Replacing the long-range repulsion in an 11-dot piece of the triangular lattice by a short-range lower bound

The dots, with one orbital each, lie on a triangular grid:

 1   2   3   4
   5       6
     7   8   9  10
              11

The 15 nearest-neighbour bonds are 1–2–3–4, 7–8–9–10–11, 1–5, 2–5, 3–6, 4–6, 5–7, 6–8, 6–9 and 9–11. The Hamiltonian is H = −t Σ hᵢⱼ + U Σ nᵢ↑nᵢ↓ + Σ Vᵢⱼnᵢnⱼ, where hᵢⱼ = Σσ (c†ᵢσ cⱼσ + h.c.) hops along a bond. Here t = 1 and U = 8, so energies are in units of t. The last sum has each pair of dots once. At r spacings apart, Vᵢⱼ is 1.6/r rounded to 0.01.

E₀ is the lowest energy of this finite extended Hubbard model with three electrons. How much of the repulsion can a short-range model keep, while staying below it as an operator?

Bounds are rounded outwards (lower ones down, upper ones up), and the uniform repulsion W is rounded down. Errors come from the printed numbers.

Up to one-body terms the repulsion is ½Σᵢⱼ Vᵢⱼnᵢnⱼ, with Vᵢᵢ = U. Some of its rows are:
dot 1: 8.00, 1.60, 0.80, 0.53, 1.60, 0.60, 0.80, 0.60, 0.46, 0.37, 0.37
dot 2: 1.60, 8.00, 1.60, 0.80, 1.60, 0.92, 0.92, 0.80, 0.60, 0.46, 0.44
dot 3: 0.80, 1.60, 8.00, 1.60, 0.92, 1.60, 0.80, 0.92, 0.80, 0.60, 0.53
dot 4: 0.53, 0.80, 1.60, 8.00, 0.60, 1.60, 0.60, 0.80, 0.92, 0.80, 0.60
dot 5: 1.60, 1.60, 0.92, 0.60, 8.00, 0.80, 1.60, 0.92, 0.60, 0.44, 0.46
dot 6: 0.60, 0.92, 1.60, 1.60, 0.80, 8.00, 0.92, 1.60, 1.60, 0.92, 0.80

Put xᵢ = nᵢ − ρᵢ, with ρ = (0.32, 0.29, 0.24, 0.21, 0.34, 0.34, 0.11, 0.21, 0.37, 0.28, 0.29) rounded from the density of H's numerical ground state and adjusted so that Σxᵢ = 0; all eigenvalues below are on such neutral vectors. If V − W is positive semidefinite on them, dropping ½x·(V − W)x can only lower the energy. This is Onsager's argument, and it leaves the repulsion W and a one-body potential. The simpler model's ground state, tried in the full H, also gives an upper bound. A uniform on-site W can be as large as V's least eigenvalue, 5.837, whose charge pattern is (−0.001, 0.40, −0.41, 0.01, −0.40, 0.41, 0.40, −0.41, 0.0007, −0.05, 0.05). With W = 5.83, the dropped term's mean in H's numerical ground state is spread over V's eigenvectors as follows.

eigenvalue v | ⟨x²⟩ along it | ½(v − 5.83)⟨x²⟩
5.837 | 0.2511 | 0.001
5.911 | 0.2843 | 0.012
6.029 | 0.2694 | 0.027
6.217 | 0.2882 | 0.056
6.382 | 0.2821 | 0.078
6.645 | 0.2528 | 0.103
6.847 | 0.2240 | 0.114
8.016 | 0.1540 | 0.168
8.592 | 0.1191 | 0.164
10.092 | 0.0541 | 0.115

A small semidefinite program then chooses, for each of three ranges, a W that is positive semidefinite on neutral vectors and makes that mean nearly least, and V − W ⪰ 0 is checked exactly after rounding. The longest-ranged W is not shown. The table has each entry where some W isn't 0.

dot or pair | V | W on-site | W up to one bond
1 | 8.00 | 6.34 | 6.79
2 | 8.00 | 5.88 | 6.60
3 | 8.00 | 5.69 | 7.05
4 | 8.00 | 6.34 | 6.96
5 | 8.00 | 6.05 | 6.73
6 | 8.00 | 5.81 | 6.62
7 | 8.00 | 5.30 | 7.01
8 | 8.00 | 5.96 | 6.43
9 | 8.00 | 5.90 | 6.81
10 | 8.00 | 6.28 | 7.19
11 | 8.00 | 6.35 | 7.34
1–2 | 1.60 | 0 | 0.42
1–5 | 1.60 | 0 | 0.46
2–3 | 1.60 | 0 | 0.57
2–5 | 1.60 | 0 | 0.37
3–4 | 1.60 | 0 | 0.76
3–6 | 1.60 | 0 | 0.58
4–6 | 1.60 | 0 | 0.49
5–7 | 1.60 | 0 | 0.63
6–8 | 1.60 | 0 | 0.39
6–9 | 1.60 | 0 | 0.44
7–8 | 1.60 | 0 | 0.50
8–9 | 1.60 | 0 | 0.42
9–10 | 1.60 | 0 | 0.68
9–11 | 1.60 | 0 | 0.74
10–11 | 1.60 | 0 | 0.98

Each interacting model's energy is certified by Cholesky factorization in every spin sector, in about 0.04 s. The best determinant found gives −4.770, which is 0.262 above the last row's upper bound. Errors are measured from that bound, as shares of this correlation energy.

W | largest eigenvalue of V − W | dropped term's mean in H's state | Σ⟨nᵢ↑nᵢ↓⟩ in the simpler model | E₀ ≥ | E₀ ≤ | lower bound's error
none (Hartree) | 10.09 | 7.190 | 0.19 | −12.836 | −3.634 | 2979%
uniform on-site | 4.26 | 0.838 | 0.04 | −5.931 | −4.958 | 343%
on-site | 4.01 | 0.631 | 0.04 | −5.744 | −4.932 | 272%
up to one bond | 2.02 | 0.189 | 0.03 | −5.230 | −5.024 | 76%
up to two bonds | 0.69 | 0.073 | 0.03 | −5.108 | −5.031 | 29%
all of V | 0.00 | 0.000 | 0.03 | −5.033 | −5.032 | –

Cutting V off in the fluctuations x, while keeping the one-body potential, isn't safe. Taking U alone or U and the bonds' Vᵢⱼ as W leaves least eigenvalues of −2.16 and −2.37 in V − W, and gives energies of about −3.541 and −4.859, both above E₀.